Free energy of a mixed-spin Heisenberg cluster of six sites

Quantum spins a, b, c, f of size 1/2 and d, e of size 2 have H = ΣJ S·S′ = 2 (a·b + a·f + b·c + b·f + c·f + d·e) + a·e + c·d. With ħ and Boltzmann's constant 1, bound F = −T ln Z at T = 4.

Bounds are rounded outwards (lower ones down, upper ones up), and the gaps between them come from the printed numbers.

There are 2⁴ × 5² = 400 states. With X = S(S + 1) = 3/4 and 6, the means mₙ of Hⁿ over them are m₁ = 0, m₂ = ΣJ²XX′/3 = (5×4×(3/4)² + 2×(3/4)×6 + 4×6²)/3 = 219/4 and, with two triangles, abf and bcf, m₃ = (2/3)ΣΠ(JX) − ΣJ³XX′/6 = (2/3)(2×27/8) − (639/2)/6 = −195/4. Exact integer traces give the next ones as 460581/80, −59295/4, 248261283/320, −1131282201/320.

Adding angular momenta, 2 (a·b + a·f + b·f) ≥ −3/2, a·e ≥ −3/2, 2 c·(b + f) ≥ −2, c·d ≥ −3/2 and 2 d·e ≥ −12, so H ≥ −37/2. Parallel spins give the ceiling 25/2.

Z/400 is the mean over the spectrum of φ(x) = exp(−(1/4)x), whose derivatives alternate in sign. A Gauss, Radau or Lobatto rule replaces the spectrum by a few weighted nodes with the same first K moments. It fixes none, one or both of those two ends as nodes, and the others are the roots of an orthogonal polynomial. By Hermite's remainder it overestimates Z if it has a node at −37/2, and otherwise underestimates it.
K = 2: Radau gives (219/1588) φ(−37/2) + 0.8621 φ(219/74) ≈ 14.07 + 0.41, so F ≥ −34.657.
   Radau gives (625/844) φ(−219/50) + (219/844) φ(25/2) ≈ 2.214 + 0.011, so F ≤ −27.164.
K = 3: Lobatto gives 0.0666285 φ(−37/2) + 0.740826 φ(−1.58499) + 0.19255 φ(25/2) ≈ 6.7963 + 1.1010 + 0.0085, so F ≥ −32.237.
   Gauss, from the roots of 292x² + 260x − 15987, gives 0.46997 φ(−7.8579) + 0.5300 φ(6.968) ≈ 3.351 + 0.093, so F ≤ −28.912.
K = 4: Radau, from the roots of 65950x² − 164617x − 2949798, gives 0.02916 φ(−37/2) + 0.53482 φ(−5.5553) + 0.4360 φ(8.051) ≈ 2.9744 + 2.1447 + 0.0583, so F ≥ −30.544.
   Radau, from the roots of 164440x² + 1051850x − 5037303, gives 0.3352 φ(−9.591) + 0.5475 φ(3.194) + 0.1173 φ(25/2) ≈ 3.687 + 0.246 + 0.005, so F ≤ −29.448.
K = 5: Lobatto, from the roots of x² + 2.9006x − 36.174, gives 0.01561 φ(−37/2) + 0.4122 φ(−7.637) + 0.4786 φ(4.737) + 0.09362 φ(25/2) ≈ 1.592 + 2.782 + 0.146 + 0.004, so F ≥ −30.004.
   Gauss, from the roots of x³ + 2.58748x² − 102.852x − 92.9146, gives 0.221580 φ(−11.0996) + 0.4721 φ(−0.8903) + 0.3063 φ(9.402) ≈ 3.553 + 0.590 + 0.029, so F ≤ −29.679.
K = 6: Radau, from the roots of x³ − 1.52433x² − 92.5881x + 90.9976, gives 0.0081612 φ(−37/2) + 0.29969 φ(−9.3803) + 0.4368 φ(0.9772) + 0.25539 φ(9.9275) ≈ 0.8325 + 3.1270 + 0.3421 + 0.0213, so F ≥ −29.822.
   Radau, from the roots of x³ + 8.935003x² − 62.24927x − 287.3587, gives 0.1535485 φ(−12.1153) + 0.4108889 φ(−3.53304) + 0.3685312 φ(6.71337) + 0.06703144 φ(25/2) ≈ 3.174 + 0.994 + 0.069 + 0.003, so F ≤ −29.744.

Twenty traces took 0.04 s. Gaps are relative to −T ln 400 − F, which is 5.80 at the last row's midpoint, and K = 11 is skipped.
K | F ≥ | F ≤ | gap
6 | −29.822 | −29.744 | 1.3%
7 | −29.777 | −29.760 | 0.29%
8 | −29.7684 | −29.7649 | 0.060%
9 | −29.76622 | −29.76568 | 0.0093%
10 | −29.765931 | −29.765841 | 0.0016%
12 | −29.7658697 | −29.7658678 | 3.3×10⁻⁵%
For the lower bound at K = 6, the bond-by-bond floor −45/2 gives −29.867, and the floor −15.84 from a certified diagonalization gives −29.797.

The susceptibility has χT = tr M²e^(−H/T)/Z, with M = ΣSᶻ. The same rules bound that trace, on the spectrum weighted by M², and it is divided by the opposite bound on Z. The mean of M² over all states is ΣX/3 = 5, that of M²H is (2/9)ΣJXX′ = 77/4, and higher powers of H give 555/2, 150247/80, 2230579/80, 70328201/320. With K = 12:
T | F ≥ | F ≤ | χT ≥ | χT ≤
16 | −97.573 | −97.572 | 3.845 | 3.846
8 | −51.232 | −51.231 | 2.908 | 2.909
4 | −29.766 | −29.765 | 1.801 | 1.802
2 | −20.690 | −20.688 | 0.978 | 0.980
1 | −17.39 | −17.25 | 0.40 | 0.60